One electron on the bare nuclei of C₂H₉PSi (SMILES [SiH3]CCP)

The 13 nuclei of C₂H₉PSi are fixed by this idealized Z-matrix, in bohr and degrees:
Si1
C2 Si1 3.55
C3 C2 2.9 Si1 115
P4 C3 3.5 C2 112 Si1 180
H5 Si1 2.8 C2 110 C3 180
H6 Si1 2.8 C2 110 C3 60
H7 Si1 2.8 C2 110 C3 −60
H8 C2 2.05 Si1 108 H5 −55
H9 C2 2.05 Si1 108 H5 55
H10 C3 2.05 C2 111 Si1 −60
H11 C3 2.05 C2 111 Si1 60
H12 P4 2.65 C3 97 C2 −70
H13 P4 2.65 C3 97 C2 −170
One nonrelativistic electron in ℝ³ has H = −½Δ − Σ Zᵢ/rᵢ in atomic units. We enclose the deepest levels of this ion, C₂H₉PSi⁴⁹⁺.

Bounds are rounded outwards (lower ones down, upper ones up). Percentages come from the printed numbers.

Near a nucleus Z, the other 12 attract by Φ + U₁ + U₂ + …, where the multipole Uₗ has the angular mean square (Mₗrˡ)²/(2l+1), so M₁ is the field. Its 1s level should be near e = −Z²/2 − Φ. Distances are shown rounded, but all sums use them unrounded.
Si1: Φ = 6/3.55 + 6/5.45 + 15/8.62 + 3×1/2.8 + 2×1/4.62 + 2×1/5.85 + 1/9.03 + 1/10.1 ≈ 6.587, so e ≈ −104.587. The fields, 0.48 from C2, 0.20 from C3, 0.20 from P4, 0.13 from H5 and 8 more, combine to M₁ = 0.881; M₂ = 0.159 and M₃ = 0.072.
P4: Φ = 14/8.62 + 6/5.32 + 6/3.5 + 1/10.5 + 2×1/9.57 + 2×1/5.65 + 2×1/4.55 + 2×1/2.65 ≈ 6.318, so e ≈ −118.818. The fields, 0.49 from C3, 0.21 from C2, 0.19 from Si1, 0.14 from H12 and 8 more, combine to M₁ = 0.993; M₂ = 0.163 and M₃ = 0.062.

Cutting space into disjoint balls and their exterior, with Neumann conditions, lowers every level. For a nucleus alone in a ball of radius d, the slopes of hydrogen's regular s and p solutions at Zd give floors, in units of Z²: P (d = 1) has its first two levels above −0.501×225 and −0.126×225; Si (d = 1) has its first two levels above −0.501×196 and −0.127×196; C (d = 0.7) has no level under −0.522×36; H (d = 0.6) has no level under −2.557. In P4's ball the others attract by at most Σ Z/(distance − 1) ≈ 14/7.62 + 6/4.32 + 6/2.5 + 1/9.53 + 2×1/8.57 + 2×1/4.65 + 2×1/3.55 + 2×1/1.65, which rounds up to 8.2. The exterior's potential is harmonic, so it is lowest on some ball's surface. For each ball, here are that attraction, the floors under its first two levels, and the floor under the potential on its surface.
ball | others | first | second | surface
Si1 | 8.6 | −106.8 | −33.5 | −22.6
C2 | 14.0 | −32.8 | – | −22.6
C3 | 14.2 | −33.0 | – | −22.8
P4 | 8.2 | −121.0 | −36.6 | −23.2
H8 (the worst H) | 14.1 | −16.7 | – | −15.8
So at most 2 levels lie under ρ = −36.6, set by P4's second level, and the ground energy is at least −121, against −1250 for the united atom. The balls tried give no ρ a full hartree above the 1s levels of C, so those aren't enclosed.

With that count, Temple's lower bound lies about σ²/(−36.6 − e) under the energy of a trial function with variance σ². A plain 1s has σ² ≈ M₁²/Z² + 9M₂²/2Z⁴ + 45M₃²/Z⁶. The factor 1 + Σ Uₗ(1/(lZ²) + r/((l+1)Z)), over l ≤ L, cancels those multipoles and gains about 9M₁²/4Z⁴ + 15M₂²/2Z⁶ + 525M₃²/8Z⁸.
Si1: σ² ≈ 0.881²/196 + 0.159²/8537 + 0.072²/167323 ≈ 0.0040, and with every remainder bounded it is at most 0.0040, costing 0.0040/68.0 = 5.9×10⁻⁵. Polarizing gains 4.5×10⁻⁵ + 2.5×10⁻⁸ + 2.3×10⁻¹⁰, and leaves σ² ≤ 3.3×10⁻⁶, 4.8×10⁻⁸, 1.6×10⁻⁸ for L = 1, 2, 3.
P4: σ² ≈ 0.993²/225 + 0.163²/11250 + 0.062²/253125 ≈ 0.0044, and with every remainder bounded it is at most 0.0044, costing 0.0044/82.2 = 5.4×10⁻⁵. Polarizing gains 4.4×10⁻⁵ + 1.7×10⁻⁸ + 9.8×10⁻¹¹, and leaves σ² ≤ 2.6×10⁻⁶, 3.1×10⁻⁸, 1.4×10⁻⁸ for L = 1, 2, 3.

Lehmann's method treats the 2 functions together: if (H−λ)(H−ρ) is negative on the span of m of them, m levels lie between λ and ρ. Terms between sites are bounded by Cauchy–Schwarz. This and Ritz's upper bounds take 0.3 s of interval arithmetic. The table has each level's enclosure without polarization, its widths before rounding as L grows, and the best enclosure.
level | near | L=0 | widths at L=1, 2, 3 | best | width/Φ
1 | P4 | [−118.817764, −118.817710] | 3×10⁻⁸, 4×10⁻¹⁰, 2×10⁻¹⁰ | [−118.817753951, −118.817753949] | 3×10⁻⁸%
2 | Si1 | [−104.586734, −104.586675] | 5×10⁻⁸, 7×10⁻¹⁰, 2×10⁻¹⁰ | [−104.586720613, −104.586720612] | 2×10⁻⁸%

To more digits Si1's e is in [−104.5866752, −104.5866751], so level 2 lies between 4.54×10⁻⁵ and 4.56×10⁻⁵ below it. The balls' −121 was 1.8% too low.